Exactly solvable pieces for the spin-1/2 Heisenberg model on a modulated square lattice, J = (−3/4, 1, 1, 1/3)

Spins 1/2 sit on an infinite square lattice with a periodic pattern of couplings. Its 2D cell has four sites (A1, A2, B1, B2), and B2(0,1) is B2 shifted by (0,1) cells. Each cell's eight bonds form four classes of equivalent bonds:
class 1, J₁ = −3/4: A1–B1, A2–B2 (making dimers)
class 2, J₂ = 1: B1–B2(0,1), B1–B2(−1,1) (making chains)
class 3, J₃ = 1: A1–A2, A1–A2(−1,0) (making chains)
class 4, J₄ = 1/3: A1–B1(1,0), A2–B2(1,0) (making dimers)
At these couplings classes 2 and 3 are also equivalent to each other, but only symmetries that keep each class are used.
H = Σ J Sᵢ·Sⱼ counts each bond once, with ħ = 1. Bound the ground-state energy per site, e.

Decimal bounds are rounded outwards (lower ones down, upper ones up). Gaps and percentages come from the printed numbers.

Let cₖ be the mean of ⟨S·S⟩ over class k. The classes have 1/2, 1/2, 1/2 and 1/2 bonds per site, so e = −(3/8)c₁ + (1/2)c₂ + (1/2)c₃ + (1/6)c₄. An operator inequality on a small piece, averaged over its symmetry copies, constrains c₁, c₂, c₃ and c₄ in any state. Minimizing e under such constraints gives a lower bound. A piece's sites are numbered as listed, and a sum of spins shares its letter with its quantum number.

Single bonds allow −3/4 ≤ c₁, c₂, c₃, c₄ ≤ 1/4, so e ≥ −31/32, with the optimum c = (1/4, −3/4, −3/4, −3/4).

Stars.
(a) On the two-arm star {A1, A2, A2(−1,0)}, K = S₂+S₃ and T = S₁+K give S₁·K = (1/2)T(T+1) − (1/2)K(K+1) − 3/8, with minimum −1 at (K, T) = (1, 1/2) (next 0 at (0, 1/2), then 1/2 at (1, 3/2)). Its two bonds of class 3 give 2c₃ ≥ −1, which the last optimum's −3/2 violates.
(b) The two-arm star {B1, B2(0,1), B2(−1,1)} has the levels of (a). Its two bonds of class 2 give 2c₂ ≥ −1, which the last optimum's −3/2 violates.
(c) On the three-arm star {A1, A2, A2(−1,0), B1(1,0)}, K = S₂+S₃+S₄ and T = S₁+K give S₁·K = (1/2)T(T+1) − (1/2)K(K+1) − 3/8, with minimum −5/4 at (K, T) = (3/2, 1) (next −3/4 at (1/2, 0), then 1/4 at (1/2, 1)). Its bonds 1–2, 1–3 (class 3) and 1–4 (class 4) give 2c₃ + c₄ ≥ −5/4, which the last optimum's −9/4 violates.
By c₁ ≤ 1/4, (a), (b) and (c), e = (3/8)(−c₁) + (1/12)(2c₃) + (1/4)(2c₂) + (1/6)(2c₃ + c₄) ≥ −3/32 − 1/12 − 1/4 − 5/24 = −61/96, now at c = (1/4, −1/2, −1/2, −1/4).

Complete multipartite pieces gain nothing, as c = (1/4, −1/2, −1/2, −1/4) still satisfies both inequalities kept for these pieces: c₁ + 2c₃ + c₄ ≥ −2, from equal weights on the square {A1, B2, A2, A2(−1,0)} (opposite corners first); and c₁ + 2c₂ + c₄ ≥ −2, from equal weights on the square {A1, B2(0,1), B1, B1(1,0)} (opposite corners first).

Trial states give upper bounds.
Put A2 and B2 down and A1 and B1 up in every cell. Then 0 of 2, 2 of 2, 2 of 2 and 0 of 2 bonds are antiparallel, so c = (1/4, −1/4, −1/4, 1/4) and e ≤ −29/96 < −0.3020.
On each antiparallel bond, with i up and j down, now apply exp(−2iθ SˣᵢSʸⱼ), and write s = sin θ, u = cos θ. These gates commute, and a partner of spin S shortens a site's mean spin by u^(2S). Summing 2S over a site's partners gives m = 2. With g = uᵐ⁻¹, a gated bond's ⟨S·S⟩ is multiplied by gᵢgⱼ + s(gᵢ + gⱼ), and any other's by u^(2S) for each partner that its ends don't share:
  c₁ = (1/4)u⁴
  c₂ = −(1/4)u² − (1/2)su
  c₃ = −(1/4)u² − (1/2)su
  c₄ = (1/4)u⁴
At s = 0.47, c ≈ (0.1517, −0.4022, −0.4022, 0.1517) and e ≤ −0.4338.
Or isolate the bonds {A1, A2} and {B1, B2(0,1)}, repeated in every cell. Rotation-averaged ground states make all other bonds vanish. So e ≤ (−2 × 3/4)/4 = −3/8 = −0.375.

Each row keeps the pieces above it, except in the last column. Gaps run from the exact fractions above to the −0.4338 of the gated state, relative to its magnitude.
pieces added | inequalities kept for these pieces (the strongest for each left side) | e ≥ | gap | e ≥ from these and single bonds
single bonds | 8 | −0.9688 | 123% | −0.9688
stars | 15 | −0.6355 | 46% | −0.6355
complete multipartite pieces | 2 | −0.6355 | 46% | −0.9688
Of the inequalities kept in all rows together, twelve aren't printed above, as no bound in the table needs them.

So −0.6355 ≤ e ≤ −0.4338. The gated state leaves slack 0.0983 in c₁ ≤ 1/4, 0.1956 in (a), 0.1956 in (b) and 0.5973 in (c). Multiplied by 3/8, 1/12, 1/4 and 1/6, that is 18.3%, 8.1%, 24.2% and 49.4% of the gap of 0.2017. With e ≤ −0.4338, single bonds and the lettered inequalities force c₁ ≥ −0.288; −0.500 ≤ c₂ ≤ −0.096; −0.500 ≤ c₃ ≤ 0.070.